A particle in a heptomino

· · · A B
C D E F ·
G · · · ·

A to G are unit squares. Bound the lowest eigenvalue λ of the continuum −∇² in the lettered region, with ψ = 0 on its walls. Where is the coarse lower bound's slack?

Bounds are rounded outwards (lower ones down, upper ones up). Gaps come from the printed bounds.

Enlarging the region lowers λ, so the enclosing 5×3 box gives λ ≥ π²(1/25 + 1/9) ≥ 1.491. Rounding it into a disc of the same area 7 also lowers it (Faber–Krahn), so λ ≥ 2.4048²π/7 ≥ 2.595. Along a wall-to-wall chord of length ℓ, the kinetic energy is at least π²/ℓ² per unit probability. Summed over the axis-parallel chords through a point, 1/ℓ² is 1/16 + 1/4 = 5/16 in C and F; 1/4 + 1/4 = 1/2 in A; 1/16 + 1 = 17/16 in D and E; 1/4 + 1 = 5/4 in B and G. So λ ≥ 5π²/16 ≥ 3.084.

The inscribed 4×1 rectangle CDEF gives λ ≤ 17π²/16 ≤ 10.49. A better trial state mixes the normalized ground states of four rectangles, each extended by zero: u₁ on CDEF (4×1, level 10.49), u₂ on AB (2×1, level 12.34), u₃ on AF (1×2, level 12.34) and u₄ on CG (1×2, level 12.34). Where they overlap, (∫uᵢuⱼ, ∫∇uᵢ·∇uⱼ) is (0.144, 0.445) for u₁u₃ and u₁u₄; (0.360, 1.78) for u₂u₃. These are rounded to the safe side, and ψ = 10u₁ + 4u₂ + 6u₃ + 3u₄ has ∫ψ² ≥ 204.2 and ∫|∇ψ|² ≤ 1967.28, so λ ≤ 9.635.

Hersch's method gives each shared edge its own number p, and adds p∫ψ² over that edge to the energy on one side and −p∫ψ² on the other, which changes nothing in total. Each square then separates into intervals with these Robin coefficients at their ends (∞ at walls), and λ is at least the lowest square's level. The table gives each interval's two coefficients and its ground state, with rounded constants and coordinates measured within the square, and adds up the exact levels, each rounded down.

square | x ends: ground state | y ends: ground state | level ≥
A | (∞, 1.7): sin(2.22x) | (0, ∞): cos(πy/2) | 4.94 + 2.46 = 7.40
B | (−1.7, ∞): sinh(1.55(1−x)) | (∞, ∞): sin(πy) | −2.42 + 9.86 = 7.44
C | (∞, 0): sin(πx/2) | (1.7, ∞): sin(2.22(1−y)) | 2.46 + 4.94 = 7.40
D | (0, −1.4): cosh(1.54x) | (∞, ∞): sin(πy) | −2.36 + 9.86 = 7.50
E | (1.4, −1.6): cosh(1.61x + 1.3) | (∞, ∞): sin(πy) | −2.59 + 9.86 = 7.27
F | (1.6, ∞): sin(2.20(1−x)) | (∞, 0): sin(πy/2) | 4.83 + 2.46 = 7.29
G | (∞, ∞): sin(πx) | (∞, −1.7): sinh(1.55y) | 9.86 − 2.42 = 7.44

Hence λ ≥ 7.27, set by E. Subdividing tightens this. Each row below uses the optimal p on its grid for the lower bound, and Rayleigh–Ritz with piecewise biquadratic functions for the upper one. Graded parts grow as 1:3:5:… from both ends.

parts per side | numbers p | functions | lower | upper | gap/upper | time
1 | 6 | 13 | 7.35 | 8.85 | 17% | 7 ms
2 equal | 40 | 81 | 7.88 | 8.70 | 9.4% | 10 ms
4 equal | 192 | 385 | 8.24 | 8.62 | 4.4% | 30 ms
8 equal | 832 | 1665 | 8.43 | 8.60 | 2.0% | 80 ms
8 graded | 832 | 1665 | 8.496 | 8.581 | 0.99% | 80 ms
16 graded | 3456 | 6913 | 8.554 | 8.578 | 0.28% | 0.4 s

The certificate's 7.27 closes 76% of the gap between the chords' 3.084 and the upper bound 8.578.

With undivided squares, the best p makes all 7 levels equal, and their Lagrange multipliers act as probabilities. On the best trial state the 7 inequalities have a total slack of 8.578 − 7.35 ≈ 1.2. The shares, uncertified, are:

square | multiplier | trial probability | slack
F | 38.9% | 40.0% | 46.0%
A | 37.7% | 36.6% | 42.0%
E | 12.8% | 13.1% | 6.5%
B | 9.8% | 7.3% | 4.2%
D | 0.7% | 2.0% | 0.4%
C | 0.1% | 0.8% | 0.8%
G | <0.1% | 0.2% | 0.1%